Density-matrix conditions for a ring of 11 sites in the Hubbard model

The 11 sites have one orbital each, and the 11 bonds are 1–2–…–11 and 1–11. The Hamiltonian is H = −t Σ hᵢⱼ + U Σ nᵢ↑nᵢ↓, where hᵢⱼ = Σσ (c†ᵢσ cⱼσ + h.c.) hops along a bond. Here t = −1 and U = 6, so energies are in units of |t|.

We bound E₀, the lowest energy of this finite lattice model with 13 electrons and any spin, by minimizing ⟨H⟩ under conditions that every two-electron density matrix obeys. The dual solutions are verified in interval arithmetic.

Bounds are rounded outwards (lower ones down, upper ones up). Gaps, gains and their percentages come from the printed numbers.

The one-electron levels are −1.919 (twice), −1.310 (twice), −0.285 (twice), 0.831 (twice), 1.683 (twice) and 2, so 13 free electrons leave an open shell, with one in the two orbitals at 0.831. The best determinant found gives E₀ ≤ 6.748 and a Lanczos vector of spin 1/2 over 152,460 determinants gives E₀ ≤ 4.788, a correlation energy of 1.960.

Averaged over spin rotations and the 22 permutations of the sites that preserve H, the one- and two-electron density matrices have 222 distinct entries, which fix ⟨H⟩ and are tied by ⟨Σnᵢ⟩ = 13 and ⟨c†c(Σnᵢ − 13)⟩ = 0. Condition D asks for ⟨A†A⟩ ≥ 0 for every combination A of products cc, which gives blocks of 66 singlet and 55 triplet pairs. Alone, it lets all 78 electron pairs take the ground state of two electrons with the one-body terms divided by 12. That energy is at least −0.3072 for a singlet and −0.3199 for a triplet, so E₀ ≥ 78×(−0.3199) = −24.9522. This puts 6.50 electrons in one orbital.

Q does the same for c†c†, and G for c†c less a constant, with 121 charge and 121 spin operators. T1 and T2 ask for ⟨A†A + AA†⟩ ≥ 0 with A made of ccc or of c†cc, in which three-electron terms cancel. Here their terms lie on at most two sites or on one of the 11 connected triples. Symmetry splits the blocks further.

conditions | largest block | seconds | E₀ ≥ | gap/correlation energy
DQ | 36 | 0.3 | 1.049 | 191%
DG | 61 | 0.9 | 1.847 | 150%
DQG | 61 | 1.0 | 3.667 | 57%
DQG + T1 | 66 | 1.3 | 3.967 | 42%
DQG + T2 terms within a bond | 61 | 1.2 | 3.832 | 49%
DQG + T2 terms on any two sites | 171 | 2.7 | 4.139 | 33%
DQG + T1 + T2 | 204 | 4.7 | 4.311 | 24%
DQG at Sᶻ = ½, without the spin average | 121 | 15 | 3.744 | 53%

The optima found violate the missing conditions by these lowest eigenvalues, for A with a unit vector of coefficients over distinct products of spin orbitals.

optimum | Q (singlet, triplet) | G (charge, spin) | T1 (spin ½, 3/2) | T2 (spin ½, 3/2)
D | −5.5, −2.2 | −36, −9.8 | −3.6, −1.5 | −9.6, −1.8
DQ | imposed | −0.43, −0.50 | −0.085, −0.024 | −0.51, −0.46
DG | −0.15, −0.087 | imposed | −0.065, ≥ 0 | −0.13, −0.073
DQG | imposed | imposed | −0.035, −0.0064 | −0.050, −0.024
DQG + T1 | imposed | imposed | imposed | −0.045, −0.027

A most violated T2 operator at the DQG optimum has 17%, 62% and 21% of its weight on one, two and three sites. Of the 0.644 that T1 and T2 gain together, T1 alone brings 47% and T2 within bonds 26%. Taking one block out of DQG lowers its unrounded bound by 1.538 for Q's singlets, 0.521 for G's spin block, 0.306 for D's singlets, 0.130 for G's charge block and 0.070 for Q's triplets, and by under 0.001 for D's triplets. Some of the uncertified optimal moments compare with the symmetry-averaged trial state's as follows.

moment | DQ | DQG | all five | trial state
⟨n₁↑n₁↓⟩ | 0.190 | 0.207 | 0.219 | 0.222
⟨h₁₂⟩ | −1.047 | −0.906 | −0.920 | −0.898
⟨S₁·S₂⟩ | −0.546 | −0.258 | −0.247 | −0.243
natural occupation 6 | 1.885 | 1.696 | 1.769 | 1.770
natural occupation 7 | 0.672 | 0.829 | 0.785 | 0.711
natural occupation 8 | 0.672 | 0.829 | 0.785 | 0.711

As U varies, the first three rungs give these lower bounds.

U | best determinant | trial spin | E₀ ≤ | DQ | DG | DQG | last gap/correlation energy
−4 | −29.492 | 1/2 | −31.225 | −153.115 | −32.793 | −32.465 | 72%
1 | −9.410 | 1/2 | −9.570 | −10.175 | −9.754 | −9.643 | 46%
2 | −5.617 | 1/2 | −6.234 | −7.690 | −6.822 | −6.484 | 41%
4 | 1.387 | 1/2 | −0.354 | −3.200 | −2.024 | −1.071 | 41%
8 | 11.443 | 1/2 | 9.507 | 5.200 | 5.194 | 8.091 | 73%
16 | 28.088 | 1/2 | 26.771 | 21.470 | 16.514 | 24.763 | 152%